Temple's inequality for hard-core bosons on a graph of six sites and eight bonds

The bonds ⟨ij⟩ are 1–2, 2–3, 2–4, 2–5, 2–6, 4–5, 4–6, 5–6. N bosons, at most one to a site, have H = Σ [V nᵢnⱼ − t(bᵢ†bⱼ + bⱼ†bᵢ)]. Enclose the lowest eigenvalue E₀ for
  (a) N = 4; t = 3 on 1–2, 2–3, 2 on 2–4, 2–5, 2–6 and 1 elsewhere; V = 3 on 4–5, 4–6, 5–6 and −4 elsewhere
  (b) N = 4; t = 1; V = 2
  (c) N = 4; t = 1; V = −4

Bounds on energies and overlaps are rounded outwards (lower ones down, upper ones up). Percentages come from the rounded numbers as printed.

(a) No off-diagonal element is positive, so by Perron–Frobenius some ground state is nonnegative and has every symmetry. Up to the site permutations (4 5 6), (1 3) and (4 5), the amplitudes (with their weights) are ψ₁ on 111100 (3), ψ₂ on 110110 (6), ψ₃ on 101110 (3), ψ₄ on 100111 (2), ψ₅ on 010111 (1). The weight w counts the configurations that share an amplitude. H is symmetric for the squared norm Σ wψ², and ⟨H⟩ = Σ wψ(Hψ)/Σ wψ². On the amplitudes, H acts as
  (Hψ)₁ = −14ψ₁ − 4ψ₃
  (Hψ)₂ = −11ψ₂ − 3ψ₃ − 2ψ₄
  (Hψ)₃ = −4ψ₁ − 6ψ₂ + ψ₃
  (Hψ)₄ = −6ψ₂ + 9ψ₄ − 3ψ₅
  (Hψ)₅ = −6ψ₄ − 3ψ₅

Delete row and column 1. What is left maps (2, 1, 1, 1) to (−27, −11, −6, −9), so none of its levels is below the smallest entry-by-entry ratio of the second vector to the first (Barta). By interlacing, the second level of these equations is at least β = −27/2. Then ⟨(H − E₀)(H − β)⟩ ≥ 0 gives E₀ ≥ ⟨H⟩ − σ²/(β − ⟨H⟩), for a state of variance σ² with ⟨H⟩ < β (Temple), while E₀ ≤ ⟨H⟩.

ψ = (3, 1, 1, 0, 0) has Hψ = (−46, −14, −17, −6, 0), and
  ⟨ψ|ψ⟩ = 27 + 6 + 3 = 36
  ⟨ψ|Hψ⟩ = −414 − 84 − 51 = −549
  ⟨Hψ|Hψ⟩ = 6348 + 1176 + 867 + 72 = 8463
So ⟨H⟩ = −549/36 = −61/4 = −15.25 and σ² = 8463/36 − (549/36)² ≈ 2.5208. In terms of the three sums, Temple's bound is (β⟨ψ|Hψ⟩ − ⟨Hψ|Hψ⟩)/(β⟨ψ|ψ⟩ − ⟨ψ|Hψ⟩), so E₀ ≥ [−(27/2)·(−549) − 8463]/[−(27/2)·36 + 549] = −701/42 ≥ −16.6905.

ψ = (15, 4, 5, 1, 1) has Hψ = (−230, −61, −79, −18, −9), and
  ⟨ψ|ψ⟩ = 675 + 96 + 75 + 2 + 1 = 849
  ⟨ψ|Hψ⟩ = −10350 − 1464 − 1185 − 36 − 9 = −13044
  ⟨Hψ|Hψ⟩ = 158700 + 22326 + 18723 + 648 + 81 = 200478
So ⟨H⟩ = −13044/849 = −4348/283 ≤ −15.3639 and σ² = 200478/849 − (13044/849)² ≈ 0.0831. Then E₀ ≥ [−(27/2)·(−13044) − 200478]/[−(27/2)·849 + 13044] ≥ −15.4086. This state's squared overlap with the ground state is at least (β − ⟨H⟩)/(β − E₀) (Eckart), and so by the lower bound at least 0.976.

Hence −15.4086 ≤ E₀ ≤ −15.3639, a gap of 1.3% of the trial energy's depth below the best unsymmetrized configuration (at −12). Numerically (uncertified) E₀ ≈ −15.3689, so the lower bound has 89% of the slack.

(b) Now
  (Hψ)₁ = 4ψ₁ − 2ψ₃
  (Hψ)₂ = 6ψ₂ − ψ₃ − ψ₄
  (Hψ)₃ = −2ψ₁ − 2ψ₂
  (Hψ)₄ = −3ψ₂ + 6ψ₄ − ψ₅
  (Hψ)₅ = −2ψ₄ + 12ψ₅

Delete row and column 3. What is left maps (1, 1, 2, 1) to (4, 4, 8, 8), so β = 4.

ψ = (2, 1, 4, 0, 0) has Hψ = (0, 2, −6, −3, 0), and
  ⟨ψ|ψ⟩ = 12 + 6 + 48 = 66
  ⟨ψ|Hψ⟩ = 12 − 72 = −60
  ⟨Hψ|Hψ⟩ = 24 + 108 + 18 = 150
So ⟨H⟩ = −60/66 = −10/11 ≤ −0.9090 and σ² = 150/66 − (60/66)² ≈ 1.4463. Then E₀ ≥ [4·(−60) − 150]/[4·66 + 60] = −65/54 ≥ −1.2038.

ψ = (5, 2, 13, 1, 0) has Hψ = (−6, −2, −14, 0, −2), and
  ⟨ψ|ψ⟩ = 75 + 24 + 507 + 2 = 608
  ⟨ψ|Hψ⟩ = −90 − 24 − 546 = −660
  ⟨Hψ|Hψ⟩ = 108 + 24 + 588 + 4 = 724
So ⟨H⟩ = −660/608 = −165/152 ≤ −1.0855 and σ² = 724/608 − (660/608)² ≈ 0.0124. Then E₀ ≥ [4·(−660) − 724]/[4·608 + 660] = −841/773 ≥ −1.0880. This state's squared overlap with the ground state is at least 0.999.

Hence −1.0880 ≤ E₀ ≤ −1.0855, a gap of 0.081% of the trial energy's depth below the best unsymmetrized configuration (at 2). Numerically E₀ ≈ −1.08689, so the upper bound has 56% of the slack.

(c) Now
  (Hψ)₁ = −14ψ₁ − 2ψ₃
  (Hψ)₂ = −18ψ₂ − ψ₃ − ψ₄
  (Hψ)₃ = −2ψ₁ − 2ψ₂ − 6ψ₃
  (Hψ)₄ = −3ψ₂ − 12ψ₄ − ψ₅
  (Hψ)₅ = −2ψ₄ − 24ψ₅

Delete row and column 5. What is left maps (1, 4, 1, 2) to (−16, −75, −16, −36), so β = −75/4.

ψ = (0, 0, 0, 0, 1) has Hψ = (0, 0, 0, −1, −24), and
  ⟨ψ|ψ⟩ = 1
  ⟨ψ|Hψ⟩ = −24
  ⟨Hψ|Hψ⟩ = 2 + 576 = 578
So ⟨H⟩ = −24/1 = −24 and σ² = 578/1 − (24/1)² = 2. Then E₀ ≥ [−(75/4)·(−24) − 578]/[−75/4 + 24] = −512/21 ≥ −24.3810.

ψ = (0, 0, 0, 1, 12) has Hψ = (0, −1, 0, −24, −290), and
  ⟨ψ|ψ⟩ = 2 + 144 = 146
  ⟨ψ|Hψ⟩ = −48 − 3480 = −3528
  ⟨Hψ|Hψ⟩ = 6 + 1152 + 84100 = 85258
So ⟨H⟩ = −3528/146 = −1764/73 ≤ −24.1643 and σ² = 85258/146 − (3528/146)² ≈ 0.0415. Then E₀ ≥ [−(75/4)·(−3528) − 85258]/[−(75/4)·146 + 3528] = −2248/93 ≥ −24.1721. This state's squared overlap with the ground state is at least 0.998.

Hence −24.1721 ≤ E₀ ≤ −24.1643, a gap of 4.7% of the trial energy's depth below the best unsymmetrized configuration (at −24). Numerically E₀ ≈ −24.17129, so the upper bound has 90% of the slack.